Bounds on ground-state correlations in the Hubbard model with correlated hopping on the triangular necklace at n = 2/3

Spin-½ electrons move on an infinite one-dimensional lattice with sites A, B and C in each cell. Each cell's bonds, with the far end's cell offset in brackets, are of three types:
  α (in triangles): A–B, A–C, with t = 1, κ = 0.8
  β (in triangles): B–C, with t = 1, κ = 0.8
  γ (backbone): A–A(1), with t = 0.25, κ = 0.2
Coordination numbers are 4 for A, and 2 for B and C.

  H = Σ_bonds [−t T_ij + κ(X_ij + X_ji)] + Σ_sites U d_i,

with T_ij = Σ_σ (c†_iσ c_jσ + h.c.), n_i = n_i↑ + n_i↓, d_i = n_i↑ n_i↓ and X_ij = Σ_σ (c†_iσ c_jσ + h.c.) n_i,−σ. Here U = 10. There are n = 2/3 electrons per site, or 2 per cell, and e is the ground-state energy per site. What can be proved about ⟨d(A0)⟩ and ⟨S(A0)·S(B0)⟩, with S_i the spin at i, and about other local means, in any ground state averaged over the translations and point symmetries of H? Sites are named by position, so B1 is site B of cell 1.

Bounds and proved ranges are rounded outwards (lower ends down, upper ends up). Percentages and ratios come from the printed numbers.

Averaging also over spin rotations changes none of the means bounded here. The state's expectation values (moments) have the given density, and obey four more kinds of constraint. Minimizing and maximizing a mean over all symmetric moments that do so is a semidefinite program, whose dual certifies the range.

Positivity: ⟨O†O⟩ ≥ 0 for every O on one bond, and for all linear combinations of the following. Operators are taken from windows: those of radius 0 to 3, counted in bonds, around the site B0 hold 1, 3, 5 and 11 sites. The largest supplies c_i; b_i. That of radius 2 supplies S_i; {n_i, n_i²}; c_i c_i; c†_i c_j; c_i c_j; ñ_i c_j; S_i c_j; c†_i c_j c_j; S_i S_j; S_i c_l; ñ_i c_l; S_i b_j. Here a pair i, j is a bond; l is two bonds from i; ñ_i = n_i − 1; b_iσ = (2n_i,−σ − 1)c_iσ. Adjoints and all spin components are included. Positivity is also imposed for all O on the sites A0 B0 C0, A0 B0 A1 and A0 A1 A2. These involve 539 moments and give e ≥ −0.679462.

Energy: a ground state lies below every trial state. Uncorrelated sites, filled at random so as to minimize just the on-site terms, have energy 0. A Hartree–Fock state in a doubled cell (local spins up to 0.47, hardly any net spin, densities that differ by up to 0.46 on equivalent sites) gives e ≤ −0.384841. Matrix-product states of bond dimension 16 and 40 give e ≤ −0.679241 and −0.679242. So the moments' energy is held below −0.679242.

Stationarity: ⟨[H, O]⟩ = 0 for every number-conserving O. A search among O of low degree gave twelve independent equations with no new moments, raising the bound to −0.679417. An example follows. We write S_ij = ½ c†_i σ c_j + h.c. (σ being the Pauli matrices) and R_kij = c†_k↑ c†_k↓ (c_i↓ c_j↑ + c_j↓ c_i↑) + h.c.
O = Σ_σ c†_iσ c_jσ − h.c., with i = B0, j = A0, gives after merging equivalent terms
  −2⟨n(A0)⟩ + 3.2⟨d(A0)⟩ + 2⟨n(B0)⟩ − 3.2⟨d(B0)⟩ − ⟨T(A0,B0)⟩ − 10⟨X(A0,B0)⟩ + 10.8⟨X(B0,A0)⟩ + ⟨T(B0,C0)⟩ − 0.8⟨X(B0,C0)⟩ + 0.5⟨T(B0,A1)⟩ − 0.4⟨X(A1,B0)⟩ − 0.4⟨n(A0) T(B0,C0)⟩ + 0.4⟨n(B0) T(A0,C0)⟩ + 1.6⟨S(A0)·S(B0,C0)⟩ − 1.6⟨S(B0)·S(A0,C0)⟩ − 0.8⟨R(A0,B0,C0)⟩ + 0.8⟨R(B0,A0,C0)⟩ − 0.2⟨n(A0) T(B0,A1)⟩ + 0.8⟨S(A0)·S(B0,A1)⟩ − 0.4⟨R(A0,B0,A1)⟩ = 0.
Without stationarity, the moments found at the lowest and highest ⟨d(A0)⟩ make it 0.14 and −0.14.

Stability: the state is a ground state of H − μN for some chemical potential μ, so ⟨O†[H − μN, O]⟩ ≥ 0. This is imposed for linear combinations of one-site operators from the window of radius 2. Since μ is unknown, they have to conserve N. Stability raises the bound on e to −0.679416. For Hermitian O it is the sum rule ⟨[O, [H, O]]⟩ ≥ 0, and with Y_ij = Σ_σ (c†_iσ c_jσ + h.c.)(n_i,−σ − n_j,−σ)²:
  O = d(A0) gives −0.4⟨X(A0,B0)⟩ − 0.8⟨X(B0,A0)⟩ + 0.8⟨Y(A0,B0)⟩ − 0.3⟨X(A0,A1)⟩ + 0.2⟨Y(A0,A1)⟩ ≥ 0;
  O = n(A0) gives 2⟨T(A0,B0)⟩ − 1.6⟨X(A0,B0)⟩ − 1.6⟨X(B0,A0)⟩ + 0.5⟨T(A0,A1)⟩ − 0.8⟨X(A0,A1)⟩ ≥ 0.

The table has the proved ranges as constraints are added, and then as some are weakened again.
constraints | ⟨d(A0)⟩ | ⟨S(A0)·S(B0)⟩ | seconds
single bonds and energy | 0.0000 to 0.0283 | −0.3059 to 0.0998 | 0.2
positivity and energy | 0.0003 to 0.0012 | −0.2512 to −0.2404 | 4
+ stationarity | 0.0007 to 0.0009 | −0.2470 to −0.2445 | 4
+ stability | 0.0007 to 0.0009 | −0.2470 to −0.2445 | 4
all four, with the mean-field ceiling −0.384841 | 0.0000 to 0.0764 | −0.2903 to 0.1097 | 4
no energy ceiling | 0.0000 to 0.8527 | −0.3337 to 0.1667 | 4
no energy ceiling and no stability | 0.0000 to 0.9943 | −0.3747 to 0.1667 | 3
For ⟨S(A0)·S(B0)⟩, stationarity narrows the range by 77%. With no ceiling it is 200 times as wide, and there stability cuts 7.6% of the range.

With all constraints, and P_ij = c†_i↑ c†_i↓ c_j↓ c_j↑ + h.c., the proved ranges are these, beside uncertified values.
mean | bonds apart | proved range | best trial state | mean field
⟨n(A0)⟩ | 0 | 0.6622 to 0.6640 | 0.6633 | 0.7157
⟨n(B0)⟩ | 0 | 0.6680 to 0.6689 | 0.6683 | 0.6421
⟨d(A0)⟩ | 0 | 0.0007 to 0.0009 | 0.0007 | 0.0035
⟨d(B0)⟩ | 0 | 0.0007 to 0.0008 | 0.0007 | 0.0038
⟨T(B0,C0)⟩ | 1 | 0.7477 to 0.7507 | 0.7496 | 0.6165
⟨T(A0,B0)⟩ | 1 | 0.7475 to 0.7511 | 0.7499 | 0.4321
⟨T(A0,A1)⟩ | 1 | 0.082 to 0.117 | 0.094 | 0.185
⟨S(A0)·S(B0)⟩ | 1 | −0.2470 to −0.2445 | −0.2462 | −0.0827
⟨S(A0)·S(A1)⟩ | 1 | −0.011 to 0.010 | −0.0005 | 0.099
⟨S(B0)·S(C0)⟩ | 1 | −0.2535 to −0.2514 | −0.2524 | −0.0734
⟨S(A0)·S(A2)⟩ | 2 | −0.114 to 0.070 | 0.000 | 0.138
⟨n(A0) n(B0)⟩ | 1 | 0.3326 to 0.3337 | 0.3331 | 0.3629
⟨n(B0) n(C0)⟩ | 1 | 0.3356 to 0.3380 | 0.3365 | 0.2800
⟨n(A0) n(A1)⟩ | 1 | 0.431 to 0.444 | 0.438 | 0.450
⟨P(A0,B0)⟩ | 1 | 0.0014 to 0.0015 | 0.0015 | 0.0056
⟨P(B0,C0)⟩ | 1 | 0.0014 to 0.0016 | 0.0015 | 0.0071

The sign of the spin correlation is antiferromagnetic for ⟨S(A0)·S(B0)⟩ and ⟨S(B0)·S(C0)⟩, and left open for ⟨S(A0)·S(A1)⟩ and ⟨S(A0)·S(A2)⟩. The ranges prove, for instance, ⟨n(B0)⟩ > ⟨n(A0)⟩, ⟨T(B0,C0)⟩ > ⟨T(A0,A1)⟩, ⟨T(A0,B0)⟩ > ⟨T(A0,A1)⟩ and ⟨S(A0)·S(B0)⟩ > ⟨S(B0)·S(C0)⟩. They exclude the mean-field value of 16 of these means. The energy itself is known to 0.026% of the 0.679242 gained over the uncorrelated sites: −0.679416 ≤ e ≤ −0.679242.